Intermediate Hamiltonians for a two-Gaussian nucleon–nucleon potential

In the continuum in three dimensions, H = −41.5∇² + V(r), in MeV and fm, with V(r) = 150e^(−1.5r²) − 180e^(−0.6r²). Bound the lowest level E with ℓ = 0, by splitting off a solvable Coulomb Hamiltonian H₀ and projecting the rest on N functions. Errors, in brackets, are relative to the binding energy.

Bounds are rounded outwards (lower ones down, upper ones up), and the Sturmians' κ and Z in the safe direction. Errors come from the printed numbers.

Write H = H₀ + W with W > 0. By Cauchy–Schwarz, W ≥ Σ|i⟩(B⁻¹)ᵢⱼ⟨j| for any N functions, where Bᵢⱼ = ⟨i|1/W|j⟩. Bazley takes H₀'s lowest eigenstates, so the levels are bounded below by those of an N×N matrix, but capped at the first level of H₀ that is left out. Ritz's upper bound uses ⟨i|W|j⟩ in place of B⁻¹. Integrals and eigenvalues are enclosed in interval arithmetic, and errors are measured from the middle of a validated node count's interval. The tables give that matrix's lowest eigenvalue, the cap, and the resulting bounds.

For ℓ = 0, −8.012 < E < −8.011. The base potential −75/r leaves W = 75/r − 180e^(−0.6r²) + 150e^(−1.5r²). H₀'s levels begin −5625/166, −5625/664 and −625/166, and its first two reduced radial functions are r e^(−75r/83) and (1 − 75r/166)r e^(−75r/166). In the first, ⟨1/W⟩ ≈ 0.0808252, whose inverse 12.3724 replaces ⟨W⟩ ≈ 31.9947. For N = 2, with normalized functions, B ≈ [[0.0808252, 0.00653447], [0.00653447, 0.0925602]] and B⁻¹ ≈ [[12.4434, −0.878466], [−0.878466, 10.8658]].
N | matrix's lowest | cap | lower | Ritz
1 | −21.51 | −5625/664 | −21.6 (170%) | −1.89 (76%)
2 | −21.47 | −625/166 | −21.5 (168%) | −4.02 (50%)
3 | −21.46 | −5625/2656 | −21.5 (168%) | −4.10 (49%)
4 | −21.45 | −225/166 | −21.5 (168%) | −4.13 (48%)
6 | −21.45 | −5625/8134 | −21.5 (168%) | −4.15 (48%)

The deeper base −270/r, tuned for N = 6, has the levels −36450/83, −18225/166 and −4050/83. In its lowest state, ⟨1/W⟩ ≈ 0.001971078, whose inverse 507.337 replaces ⟨W⟩ ≈ 830.978. For N = 2, with normalized functions, B ≈ [[0.001971078, −0.0008562271], [−0.0008562271, 0.007818880]] and B⁻¹ ≈ [[532.6758, 58.33207], [58.33207, 134.2834]].
N | matrix's lowest | cap | lower | Ritz
1 | 68.18 | −18225/166 | −110 (1270%) | 392 (4990%)
2 | −8.770 | −4050/83 | −48.8 (509%) | −5.54 (31%)
3 | −9.380 | −18225/664 | −27.5 (243%) | −6.90 (14%)
4 | −9.392 | −1458/83 | −17.57 (119%) | −7.01 (13%)
6 | −9.392 | −8.96238 | −9.40 (17%) | −7.02 (12%)
The cap sets the lower bound on E at N = 1, 2, 3 and 4.

Bound Coulomb states are not complete, but the Sturmians Sₙ, which are r e^(−κr) times Laguerre polynomials orthonormal in the weight 1/r, are. With a base −Z/r, they make H₀ + 41.5κ² diagonal, with entries 83κ(n + 1) − Z for n = 0, 1, …. Projecting W on Sₙ/r then proves E ≥ −41.5κ² if that diagonal plus B⁻¹ is positive, and no omitted entry is negative. Any Z ≥ 71 keeps W positive, and Z is taken about as large as the omitted entries allow. The Ritz column uses its own κ, at which −41.5κ² is its result. For N = 1, κ = 0.563 and Z = 93 give the entries −46.271 and 0.458, and B⁻¹ ≈ 46.3117 lifts the first to 0.041. For N = 2, κ = 0.502 and Z = 124 give the entries −82.334, −40.668 and 0.998. Then B ≈ [[0.011886329, 0.0019477354], [0.0019477354, 0.0094330924]], and the sum [[4.74244, −17.9795], [−17.9795, 69.0542]] has determinant 4.2.
N | κ | Z | lower | Sturmian Ritz | time
1 | 0.563 | 93 | −13.16 (64%) | none found | 50 ms
2 | 0.502 | 124 | −10.46 (31%) | −5.96 (26%) | 0.3 s
3 | 0.473 | 157 | −9.29 (16%) | −6.64 (17%) | 0.6 s
4 | 0.458 | 190 | −8.71 (8.7%) | −6.67 (17%) | 0.7 s
6 | 0.4454 | 258 | −8.24 (2.9%) | −7.18 (10%) | 1.1 s
From below, three Sturmians beat the best result with six bound states.